Stability against breakup of charges (−1, −1, −2, +5, −1) of masses (3, 3, 3, 1, 1)

Five point charges move in continuous three-dimensional space, with H = Σ pᵢ²/2mᵢ + Σᵢ<ⱼ qᵢqⱼ/rᵢⱼ and ħ = 1. Particles 1 to 5 have charges −1, −1, −2, +5, −1 and masses 3, 3, 3, 1, 1. E is the bottom of the spectrum, at zero total momentum, with identical particles symmetric in space. Labels such as 14 name groups of particles. Is there a bound state, and by how much?

All bounds are rounded outwards (lower ones down, upper ones up). Percentages come from the printed numbers and, except the first trial function's, are rounded down.

By the HVZ theorem the continuum starts at the lowest breakup into two fragments. A trial energy proves binding only against lower bounds on those. A fragment with no attraction counts as 0, and a pair with attraction −g/r and ν = 1/mᵢ + 1/mⱼ has −g²/(2ν). Triples are bounded below by a verified local energy (Barta) or by their pairs, and quadruples by a splitting into triples. Upper bounds come from Gaussians or from their own breakups. Rounded outwards:
14, 24: g = 5, ν = 4/3, energy −9.375
34: g = 10, ν = 4/3, energy −37.5
45: g = 5, ν = 2, energy −6.25
124: [−18.527, −18.506], at least 97% below its pair 14
134, 234: [−43.962, −43.883], at least 17% below its pair 34
145, 245: [−14.788, −14.760], at least 57% below its pair 14
345: [−40.950, −40.874], at least 8.9% below its pair 34
1234: [−48.940, −48.076]
1245: [−22.678, −22.220]
1345, 2345: [−46.155, −45.699]

The breakups, up to symmetry, are:
fragments | their charges | energy
1234 + 5 | +1, −1 | [−48.940, −48.076]
1345 + 2 | +1, −1 | [−46.155, −45.699]
134 + 25 | +2, −2 | [−43.962, −43.883]
345 + 12 | +2, −2 | [−40.950, −40.874]
125 + 34 | −3, +3 | −37.5
1245 + 3 | +2, −2 | [−22.678, −22.220]
124 + 35 | +3, −3 | [−18.527, −18.506]
145 + 23 | +3, −3 | [−14.788, −14.760]
135 + 24 | −4, +4 | −9.375
123 + 45 | −4, +4 | −6.25
1235 + 4 | −5, +5 | 0
The lowest is 1234 + 5. If the lowest breakup has oppositely charged fragments, their 1/r tail binds them. Here every breakup is of that type. So the system is bound whatever a trial function gives.

A first trial function is exp(−Σ aᵢⱼrᵢⱼ²), with a₁₄ = a₂₄ = 1.3, a₃₄ = 16, a₄₅ = 0.11 and the rest zero. Its kinetic energy is (3/2)Σaν ≈ (3/2)(2 × 1.3 × 4/3 + 16 × 4/3 + 0.11 × 2) ≈ 37.5. Each ⟨1/r⟩ is √(8/(πΩ)), where Ω is the pair's resistance in a network of conductances aᵢⱼ: Ω₁₂ = 1.538, Ω₁₃ = Ω₂₃ = 0.8317, Ω₁₄ = Ω₂₄ = 0.7692, Ω₁₅ = Ω₂₅ = 9.860, Ω₃₄ = 0.06250, Ω₃₅ = 9.153, Ω₄₅ = 9.091. The potential energy is 1.287 + 4 × 1.750 − 10 × 1.819 + 2 × 0.5082 − 10 × 6.383 + 2 × 0.5275 − 5 × 0.5293 ≈ −74.3. The total, about −36.8, is 25% short of −48.940.

Sums of such Gaussians, symmetrized and with every aᵢⱼ locally optimized as a random search adds terms, under a growing cap on their widths, give in ball arithmetic the upper bounds U. Margins are relative, and rounded down.
Gaussians | U | margin below −48.940 | below −48.076 (no proof) | seconds
1 | −41.4 | −15.5% | −13.9% | 0.02
4 | −47.8 | −2.33% | −0.575% | 0.09
12 | −48.4 | −1.11% | 0.673% | 0.4
35 | −48.604 | −0.687% | 1.09% | 1.3
100 | −48.647 | −0.599% | 1.18% | 4.1
300 | −48.653 | −0.587% | 1.20% | 25

The system is bound, as argued above. But U doesn't get below −48.940, so no least binding energy is proved. A separate splitting of H into triples gives E ≥ −50.07, so the binding energy is at most 2.00.

In the last trial state (⟨1/r⟩ is rounded so as to raise the energy, and ⟨r⟩ is uncertified):
pairs | qᵢqⱼ | ⟨1/r⟩ | ⟨r⟩ | ⟨r⟩ of the pair alone
12 | +1 | 2.4544 | 0.538 | –
13, 23 | +2 | 3.2998 | 0.416 | –
14, 24 | −5 | 3.5858 | 0.413 | 0.400
15, 25 | +1 | 1.0428 | 1.39 | –
34 | −10 | 7.5611 | 0.198 | 0.200
35 | +2 | 1.1501 | 1.34 | –
45 | −5 | 1.1753 | 1.34 | 0.600